O(2) quantum rotors on the honeycomb lattice

Each site of the infinite honeycomb lattice has a unit vector n with 2 components, whose squared angular momentum L² has levels l². A site has 3 neighbours.
H = ½ Σ L_i² − 2 Σ_⟨ij⟩ n_i·n_j.
Bound the ground-state energy per site, e.

Bounds are rounded outwards (lower ones down, upper ones up). Gaps come from the printed bounds.

Write the coupling as −3n·γn, where the matrix γ has 1/3 on bonds. Then −1 ≤ γ ≤ 1, and dropping L² gives e ≥ −3. Next give each bond the share |γ_ij| of its ends' kinetic energy. Its ground state is rotation invariant, and there it is |γ_ij| times the pendulum L² − 6 cos θ, with cos θ = n_i·n_j, which is tridiagonal on the zonal harmonics C_l, since cos θ C_l = ½(C_(l+1) + C_|l−1|). Its off-diagonal entries are negative, so putting any positive numbers in place of the C_l bounds it by the least ratio of a row's value to its C_l. Successive ratios C_l/C_(l−1) = 0.722, 0.394, 0.235, 0.174, 1, 1, … give at least −4.338. The shares add up to ½ per site, so e ≥ −2.169.

Completing a square gives L_i² ≥ div F_i − F_i² for any tangent field F_i. For a matrix B = b(γ), let F_i be the part of (Bn)_i tangent to the sphere, and s = n_i·(Bn)_i. Then L_i² ≥ B_ii − s + s² − (Bn)_i², and s² − s ≥ −1/4. What is left of H is a quadratic form in unit vectors, which its extreme eigenvalue bounds, so
e ≥ ½ tr b − 1/8 − ½ max(b² + 6γ),
with the trace taken per site and the maximum over −1 ≤ γ ≤ 1. Closed walks give tr γ² = 3/3² = 1/3, tr γ⁴ = 15/3⁴ and tr γ⁶ = 93/3⁶, while tr γ = tr γ³ = tr γ⁵ = 0.
b = 1.86 − 1.61γ has tr b = 1.86 and b² + 6γ = 3.4596 + 0.0108γ + 2.5921γ² ≤ 6.063, so e ≥ −2.227.
b = 2.4 − 1.53γ − 0.71γ² has tr b ≈ 2.16333 and b² + 6γ = 5.76 − 1.344γ − 1.0671γ² + 2.1726γ³ + 0.5041γ⁴ ≤ 6.026, so e ≥ −2.057.
b = 2.45 − 1.22γ − 0.68γ² − 0.47γ³ has tr b ≈ 2.22333 and b² + 6γ = 6.0025 + 0.022γ − 1.8436γ² − 0.6438γ³ + 1.6092γ⁴ + 0.6392γ⁵ + 0.2209γ⁶ ≤ 6.007, so e ≥ −2.017.
The spherical model's b = √(6 − 6γ) has tr b ≥ 2.3131 by Gauss quadrature, so e ≥ −1.969, which is the spin-wave energy less 1/8.

From above, independent rotors with |ψ|² = exp(κ cos θ) have ⟨cos θ⟩ = m(κ) = I₁(κ)/I₀(κ) and energy (1/8)κm − 3m². At κ = 4.9, m = 0.8910 and e ≤ −1.835. The bound from a Jastrow state, |ψ|² = exp(−0.64 × potential energy), is only −0.719.

The table collects the lower bounds, by the degree of b. Gaps to −1.835 are relative to the best trial state's zero-point energy, −1.835 + 3 = 1.165.
method | e ≥ | gap | seconds
single bonds | −2.169 | 29% | –
degree 1 | −2.227 | 34% | 0.003
degree 2 | −2.057 | 19% | 0.005
degree 3 | −2.017 | 16% | 0.007
degree 5 | −1.983 | 13% | 0.009
degree 8 | −1.974 | 12% | 0.04
square root | −1.969 | 12% | 0.04
So −1.969 ≤ e ≤ −1.835. Second-order perturbation theory gives −(3/2 × 4)/2 ≈ −3.000, below the proved floor. Spin waves give −3 + 1/2 × 2.313 ≈ −1.84.

With the coupling scaled, and the better lower bound's gap relative to the size of the upper bound:
factor | e ≥ (bonds) | e ≥ (square root) | e ≤ | state | gap
1/8 | −0.118 | −0.092 | −0.038 | Jastrow | 142%
1/4 | −0.355 | −0.297 | −0.199 | product | 49%
1/2 | −0.922 | −0.808 | −0.693 | product | 17%
2 | −4.809 | −4.490 | −4.329 | product | 3.7%
4 | −10.304 | −9.812 | −9.612 | product | 2.1%
16 | −44.60 | −43.50 | −43.16 | product | 0.79%